Is there a bond in the 2pσ state of BH⁵⁺?

An electron in ℝ³ has H = −½Δ − 5/r_A − 1/r_B in atomic units, with A and B fixed R apart. In ξ = (r_A+r_B)/R and η = (r_B−r_A)/R, the level that becomes 2p in the united atom, 2pσ, has axial angular momentum m = 0, no node in ξ and one node in η. With its energy E(R), does W = E + 5/R have a well, or dip under its limit at infinite R?

Bounds are rounded outwards (lower ones down, upper ones up), with distances after "good to" rounded up. The percentage and the limit on t come from the printed numbers, and are rounded down.

1sσ and 2pσ never cross, so at large R they end at −25/2 (n = 1 on A) and −25/8 (n = 2 on A), 2pσ with parabolic numbers n₁ = 0, n₂ = 1. There W ≈ −25/8 + 4/R − 3/(5R²) − 6/(25R³) (uncertified), which repels at long range through the charges 1 and 4 of the fragments.

With E = −2p²/R², 2r_Ar_B(H−E) is the sum of X = −∂(ξ²−1)∂ + p²(ξ²−1) − 6Rξ on ξ > 1 and Y = −∂(1−η²)∂ + p²(1−η²) − 4Rη on |η| < 1. X's lowest eigenvalue α and Y's second β grow with p and cancel at the level, so 2pσ lies above a trial energy exactly when α + β > 0 there. On Laguerre and Legendre series, X and Y are diagonal plus a sum of squares. Dropping the squares beyond a cut gives exact floors under α and β, and zeroing the coefficients beyond it gives ceilings. At R = 1.9, cuts at N Laguerre and L Legendre terms give:
N | L | W ≥ | W ≤ | above −25/8?
2 | 3 | −5.23 | −0.78 | undecided
2 | 5 | −1.55 | −1.23 | yes
2 | 7 | −1.27 | −1.26 | yes

By the virial theorem the product RE falls as R grows, with slope −⟨−½Δ⟩. So a floor under E at R keeps W ≥ −25/8 inwards as far as (RE + 5)/(−25/8). From R = 15:
E(15) ≥ −3.2, so RW ≥ 15×(−3.2) + 5 = −43, good to 13.8.
E(13.8) ≥ −3.21, so RW ≥ 13.8×(−3.21) + 5 = −39.298, good to 12.6.
E(12.6) ≥ −3.21, so RW ≥ 12.6×(−3.21) + 5 = −35.446, good to 11.4.
E(11.4) ≥ −3.22, so RW ≥ 11.4×(−3.22) + 5 = −31.708, good to 10.2.
E(10.2) ≥ −3.23, so RW ≥ 10.2×(−3.23) + 5 = −27.946, good to 9.
E(9) ≥ −3.25, so RW ≥ 9×(−3.25) + 5 = −24.25, good to 7.8.
E(7.8) ≥ −3.27, so RW ≥ 7.8×(−3.27) + 5 = −20.506, good to 6.6.
E(6.6) ≥ −3.3, so RW ≥ 6.6×(−3.3) + 5 = −16.78, good to 5.4.
E(5.4) ≥ −3.34, so RW ≥ 5.4×(−3.34) + 5 = −13.036, good to 4.2.
E(4.2) ≥ −3.41, so RW ≥ 4.2×(−3.41) + 5 = −9.322, good to 3.
E(3) ≥ −3.55, so RW ≥ 3×(−3.55) + 5 = −5.65, good to 1.9.
E(1.9) ≥ −3.9, so RW ≥ 1.9×(−3.9) + 5 = −2.41, good to 0.8.
E(0.8) ≥ −4.82, so RW ≥ 0.8×(−4.82) + 5 = 1.144, which isn't negative.
These 13 steps (50 ms) prove W ≥ −25/8 for all R ≤ 15. They exclude neither a well above −25/8 nor one beyond 15. The 4/R alone would allow steps of 4/(25/8) ≈ 1.28; the first is 1.2, and the shortest but the last 1.1.

At R = 1.9, E ≤ −3.897 lies at least 0.772 under −25/8, which is at least 29.3% of the repulsion 5/1.9. Multiplying both charges by t and dividing R by t multiplies E by t² and the repulsion by t³, so 2pσ would dip under its limit for t < 0.293.